A ring of 24 squares around 1/10 of a flux quantum

· A · · · · B ·
· C D E F G H I
· J K ○ ○ ○ L ·
M N O P ○ Q R ·
· S T U V W X ·

A flux f = 1/10 threads the hole ○, and the lettered unit squares are field-free, with Neumann walls. Bound the lowest eigenvalue λ₁ of the continuum magnetic Laplacian.

Bounds, including those on the difference between two levels, are rounded outwards (lower ones down, upper ones up). Gaps and that difference come from the printed bounds.

For an upper bound, let ψ have constant modulus, and let its phase change only across the strips from the hole to the outside: E, F, G, L and V of length 1; JK, PU, QR and QW of length 2; MNOP of length 4. They cross at right angles in P and Q, and add like resistors, to Σ1/length = 29/4, so λ₁ ≤ (π/5)²/(24×29/4) ≤ 0.00227.

From below, split ψ into its means on the squares and a remainder, which costs at least π². That gives 1/λ₁ ≤ 1/a + 1/π², where a is the lowest level of the squares' graph Laplacian, with the phase π/5 on UV. Less 0.00147, that matrix has these Gaussian pivots:

square | neighbours | diagonal | pivot
A | C | 0.99853 | 0.999
B | H | 0.99853 | 0.999
C | A D J | 2.99853 | 1.997
D | C E K | 2.99853 | 2.498
E | D F | 1.99853 | 1.598
F | E G | 1.99853 | 1.373
G | F H | 1.99853 | 1.270
H | B G I L | 3.99853 | 2.210
I | H | 0.99853 | 0.546
J | C K N | 2.99853 | 2.350
K | D J O | 2.99853 | 1.695
L | H R | 1.99853 | 1.156
M | N | 0.99853 | 0.999
N | J M O S | 3.99853 | 2.387
O | K N P T | 3.99853 | 2.660
P | O U | 1.99853 | 1.623
Q | R W | 1.99853 | 1.999
R | L Q X | 2.99853 | 1.625
S | N T | 1.99853 | 1.434
T | O S U | 2.99853 | 1.426
U | P T V | 2.99853 | 1.098
V | U W | 1.99853 | 1.088
W | Q V X | 2.99853 | 1.368
X | R W | 1.99853 | 8.1×10⁻⁵

All 24 are positive, so a > 0.00147 and λ₁ ≥ 0.00146. On Crouzeix–Raviart triangles of diameter h:

h | edges | Liu's bound | linear Ritz | gap/Ritz | time
1 | 163 | 0.00159 | 0.00193 | 18% | 20 ms
1/2 | 614 | 0.00167 | 0.00181 | 7.7% | 40 ms
1/4 | 2380 | 0.001707 | 0.001761 | 3.1% | 60 ms
1/8 | 9368 | 0.001722 | 0.001744 | 1.3% | 0.5 s

Given Liu's bound on a higher level, Lehmann–Goerisch with quartic elements encloses two.

f | graph bound | given | λ₁ | λ₂ | strips' bound
1/10 | 0.00146 | λ₃ ≥ 0.249 | 0.001733 to 0.001734 | 0.1158 to 0.1159 | π²/4350 ≤ 0.00227
1/5 | 0.00583 | λ₃ ≥ 0.267 | 0.006866 to 0.006867 | 0.1007 to 0.1008 | 2π²/2175 ≤ 0.00908
3/10 | 0.0127 | λ₃ ≥ 0.288 | 0.01514 to 0.01515 | 0.08238 to 0.08239 | 3π²/1450 ≤ 0.0205
2/5 | 0.0217 | λ₃ ≥ 0.307 | 0.02568 to 0.02569 | 0.06493 to 0.06494 | 8π²/2175 ≤ 0.0364
9/20 | 0.0260 | λ₃ ≥ 0.313 | 0.03068 to 0.03069 | 0.05812 to 0.05813 | 27π²/5800 ≤ 0.0460
1/2 | 0.0280 | λ₃ ≥ 0.315 | 0.03306 to 0.03307 | 0.05512 to 0.05513 | π²/174 ≤ 0.0568

At f = 1/2 they avoid crossing by 0.0220 to 0.0221, and the lower quartic state has these probabilities, in percent and uncertified:

   ·  6.9    ·    ·    ·    · <0.1    ·
   ·  6.7  5.7  3.5  1.5  0.3 <0.1 <0.1
   ·  7.0  6.5    ○    ○    ○  0.4    ·
 7.8  7.4  7.0  6.5    ○  2.0  1.3    ·
   ·  7.5  7.0  6.0  4.3  2.7  2.0    ·